How a potential on C6 polarizes the rest of tropothione

Tropothione, C₇H₆S, is the planar ring C(S)–CH–CH–CH–CH–CH–CH, numbered 1 to 7 in that order, with S8 on C1. The ring atoms lie on a circle in the yz plane, with z pointing from its centre to C1 and numbers increasing from +z towards +y, and outside bonds are radial. Its bonds, and their symmetric copies, are C1–C2 = 1.45, C2–C3 = 1.37, C3–C4 = 1.43, C4–C5 = 1.37, C1–S8 = 1.68 and C–H = 1.09 Å. Ĥ is the Coulomb Hamiltonian of 8 π electrons (56 more are frozen) in 8 orbitals: π₁² π₂² π₃² π₄² of Hartree–Fock (RHF) in cc-pVDZ, and the 4 virtual π combinations closest to the STO-3G space. Its rounded integrals define a finite-basis problem, not the continuum one. Energies are in Eh, with totals counted from E(RHF) = −666.065 Eh. The Fock levels are π₁ −0.523, π₂ −0.423 (26% on C1), π₃ −0.406 (27% each on C3 and C6), π₄ −0.283 (49% on S8), π₅ 0.114 (32% on C1), π₆ 0.124 (24% each on C2 and C7), π₇ 0.384 (28% on C1) and π₈ 0.390 (26% each on C4 and C5). Percentages are uncertified weights of orbitals on atoms and, below, of vectors in excitations i → a of the RHF determinant (only the largest are listed).

ψ is the lowest of 900 ¹A₁ states (in C₂v), with energy E₀. Let O_b be the number of π electrons on atom b, in Löwdin-orthogonalized projections of the valence STO-3G functions. Adding −εO_a to Ĥ, where a is C6, changes ⟨O_b⟩ by εR_b to first order. Bound R_b, first when b is S8. Bounds are rounded outwards. Widths are taken from the printed bounds; other table entries, intermediate steps and diagnostics use unrounded values.

As an exception, the self-response's ratio to the uncoupled one comes from the printed numbers. Its range is rounded outwards.

R_b = 2⟨f|K⁻¹|g⟩, where K = Ĥ − E₀, and f and g are the parts of O_aψ and O_bψ orthogonal to ψ. An untimed diagonalization, then verified, supplies ψ and the gap in K ⪰ Δ for each symmetry in which f has a part:
symmetry | states | lowest state | Δ | f consists of | ‖f‖ | ‖g‖ | ⟨f, g⟩
¹A₁ | 899 | 65% π₄ → π₅ | 0.214 | 35% π₃ → π₈ and 17% π₁ → π₅ | 0.4149 | 0.5557 | −0.0277
¹B₂ | 864 | 53% π₄ → π₆ | 0.189 | 32% π₃ → π₅ and 22% π₃ → π₇ | 0.4247 | 0 | 0

For any x and y, with residuals r = f − Kx and s = g − Ky, J = ⟨f, y⟩ + ⟨x, s⟩ is off by ⟨r|K⁻¹|s⟩. As ‖2K⁻¹ − 1/Δ‖ ≤ 1/Δ, R_b lies in 2J + (⟨r, s⟩ ± ‖r‖‖s‖)/Δ, summed over symmetries (Barnsley–Robinson). With x = y = 0 this is (−0.02765 ± 0.4149×0.5557)/0.214 ≈ [−1.21, 0.95]. Taking x = f/ω, with f's mean excitation energy ω = 0.526 and 0.501, and y likewise, gives −0.2558 + (−0.004877 ± 0.09612×0.2213)/0.214 ≈ [−0.38, −0.17]. Later rows make J stationary in larger spaces: the span of O_cψ over all atoms c, or excitations of the determinant. Widths are relative to the uncertified R_b = −0.295.
x and y | dimension | ms | 2J | centre shift | ± | R_b | relative width | R_a
x = y = 0 | 0 | 9 | 0 | −0.129 | 1.077 | [−1.21, 0.95] | 732% | [0.00, 3.52]
x ∝ f, y ∝ g | 2 | 12 | −0.256 | −0.023 | 0.099 | [−0.38, −0.17] | 71% | [1.37, 1.62]
span of all O_cψ | 7 | 12 | −0.289 | −0.012 | 0.06 | [−0.37, −0.24] | 44% | [1.40, 1.60]
singles | 16 | 27 | −0.174 | −0.161 | 0.743 | [−1.08, 0.41] | 505% | [1.14, 2.86]
up to doubles | 152 | 19 | −0.217 | −0.138 | 0.64 | [−1.00, 0.29] | 437% | [1.21, 2.72]
up to triples | 568 | 24 | −0.282 | −0.038 | 0.12 | [−0.45, −0.20] | 85% | [1.46, 1.64]
up to quadruples | 1194 | 45 | −0.293 | −0.009 | 0.05 | [−0.36, −0.25] | 37% | [1.476, 1.575]
up to quintuples | 1610 | 63 | −0.29471 | −0.00197 | 0.00405 | [−0.3008, −0.2926] | 2.8% | [1.4864, 1.4899]

Pooling the symmetries, with one gap and total norms, would make the doubles' interval 1.6 times as wide. The 7 vectors made from the correlated ψ give an interval 9.9 times narrower than the 152 excitations of the determinant.

For all atoms, beside the uncertified sum over uncoupled RHF orbitals:
b | bonds from C6 | ⟨f, g⟩ | uncoupled | x ∝ f, y ∝ g | span of all O_cψ | up to quintuples | first of all the trial spaces to fix the sign
C6 | 0 | 0.3525 | 1.525 | [1.37, 1.62] | [1.40, 1.60] | [1.4864, 1.4899] | x ∝ f, y ∝ g
C5 | 1 | −0.0906 | −0.198 | [−0.48, −0.23] | [−0.45, −0.24] | [−0.3502, −0.3472] | x ∝ f, y ∝ g
C7 | 1 | −0.2381 | −1.009 | [−1.11, −0.85] | [−1.08, −0.86] | [−0.9734, −0.9699] | x ∝ f, y ∝ g
C1 | 2 | 0.0046 | −0.017 | [−0.02, 0.15] | [0.02, 0.13] | [0.0720, 0.0765] | span of all O_cψ
C4 | 2 | 0.0061 | 0.030 | [−0.03, 0.21] | [0.00, 0.20] | [0.1032, 0.1062] | up to triples
C2 | 3 | 0.0014 | −0.022 | [−0.10, 0.16] | [−0.07, 0.14] | [0.0376, 0.0411] | up to quintuples
C3 | 3 | −0.0083 | −0.050 | [−0.22, 0.03] | [−0.19, 0.01] | [−0.0911, −0.0877] | up to quadruples
S8 | 3 | −0.0277 | −0.259 | [−0.38, −0.17] | [−0.37, −0.24] | [−0.3008, −0.2926] | x ∝ f, y ∝ g

Alternation of the sign with the number of bonds provably fails at C2. The uncoupled estimate has the wrong sign at C1 and C2. By the best bounds on R_a, the self-response is 0.97 to 0.98 times the uncoupled one.